A local energy with a node for a well with an algebraic tail on the line

(a) A particle on the line has H = −d²/dx² + V with V = −20/(1 + x²) (ħ²/2m = 1). E₀ < E₁ < … are its levels among even states. Bound the excited level E₁.
(b) E₀ < E₁ < … are its levels among odd states. The rest is as in (a).

Bounds are rounded outwards (lower ones down, upper ones up). Gaps and percentages come from the rounded numbers as printed.

(a) Put y = 1/(1 + x²) ∈ (0, 1], so that y′ = −2xy², x² = 1/y − 1 and V = −20y.

Let ξ = P exp(−∫W dx) have one node in x > 0. States that vanish at ξ's node form a subspace of codimension one, on which Barta's argument works on each side, so E₁ ≥ inf U with U = Hξ/ξ = V + W′ − W² + (2WP′ − P″)/P. W is chosen to cancel the pole, and primes mean d/dx.

Take P = y − 7/8 and W = 2xy. Then
  2WP′ − P″ = 16y³ − 14y² = 16y²(y − 7/8)
  V + W′ − W² = 8y² − 26y
  U = 24y² − 26y
  U + 169/24 = 169/24 − 26y + 24y² = 24(y − 13/24)² ≥ 0
so E₁ ≥ −169/24 > −7.05.

Upper bound. The eigenvalues of H on any two-dimensional subspace, its Ritz values, lie above E₀ and E₁ in turn. Take φ = y^(3/2) and the orthogonal χ = (y − 5/6)φ. Matrix elements are taken as (g, Hh) = ∫(g′h′ + Vgh). Averaging over the normalized φ², ⟨yⁿ⁺¹⟩/⟨yⁿ⟩ = (2n + 5)/(2(n + 3)), so ⟨y⟩ = 5/6, ⟨y²⟩ = 35/48, ⟨y³⟩ = 21/32 and ⟨y⁴⟩ = 77/128. Then
  (φ, Hφ) = ⟨−11y − 9y²⟩ = −55/6 − 105/16 = −755/48
  (φ, Hχ) = ⟨55y/6 + 5y²/2 − 15y³⟩ = 275/36 + 175/96 − 315/32 = −55/144
  (χ, Hχ) = ⟨−275y/36 + 25y²/12 + 30y³ − 25y⁴⟩ = −1375/216 + 875/576 + 315/16 − 1925/128 = −685/3456
  ‖χ‖² = ⟨25/36 − 5y/3 + y²⟩ = 25/36 − 25/18 + 35/48 = 5/144
The Ritz values solve (E + 755/48)(E + 137/24) = 605/144, so E₀ ≤ −343/32 − √((481/96)² + 605/144) < −16.13 and E₁ ≤ −343/32 + √((481/96)² + 605/144) < −5.30.

So −7.05 ≤ E₁ ≤ −5.30, a gap of 17% of the spacing E₁ − E₀ (10.5). Numerically (uncertified) E₁ ≈ −5.634. On the same scale the lower bound misses it by 13%, and the upper by 3.2%.

(b) Writing ψ = xf(|x|) makes f a radial function in 3 dimensions, with ∇²f = f″ + 2f′/x and weight x². Below, x stands for |x|.

States that vanish at ξ's node form a subspace of codimension one, on which Barta's argument works on each side, so E₁ ≥ inf U with U = Hξ/ξ = V + div W − W² + (2WP′ − ∇²P)/P and div W = W′ + 2W/x.

Take P = y − 2/3 and W = 5xy/2. Then
  2WP′ − ∇²P = 18y³ − 12y² = 18y²(y − 2/3)
  V + div W − W² = 45y²/4 − 95y/4
  U = 117y²/4 − 95y/4
  U + 29/6 = 29/6 − 95y/4 + 117y²/4 = (117/4)(y − 95/234)² + 23/1872 ≥ 0
so E₁ ≥ −29/6 > −4.84.

Upper bound. Take φ = y^(3/2) and the orthogonal χ = (y − 1/2)φ. Averaging over the normalized φ², ⟨yⁿ⁺¹⟩/⟨yⁿ⟩ = (2n + 3)/(2(n + 3)), so ⟨y⟩ = 1/2, ⟨y²⟩ = 5/16, ⟨y³⟩ = 7/32 and ⟨y⁴⟩ = 21/128. Then
  (φ, Hφ) = ⟨−11y − 9y²⟩ = −11/2 − 45/16 = −133/16
  (φ, Hχ) = ⟨11y/2 − y²/2 − 15y³⟩ = 11/4 − 5/32 − 105/32 = −11/16
  (χ, Hχ) = ⟨−11y/4 + 11y²/4 + 20y³ − 25y⁴⟩ = −11/8 + 55/64 + 35/8 − 525/128 = −31/128
  ‖χ‖² = ⟨1/4 − y + y²⟩ = 1/4 − 1/2 + 5/16 = 1/16
The Ritz values solve (E + 133/16)(E + 31/8) = 121/16, so E₀ ≤ −195/32 − √((71/32)² + 121/16) < −9.62 and E₁ ≤ −195/32 + √((71/32)² + 121/16) < −2.56.

So −4.84 ≤ E₁ ≤ −2.56, a gap of 34% of the spacing E₁ − E₀ (6.69). Numerically (uncertified) E₁ ≈ −3.099. On the same scale the lower bound misses it by 26%, and the upper by 8.1%.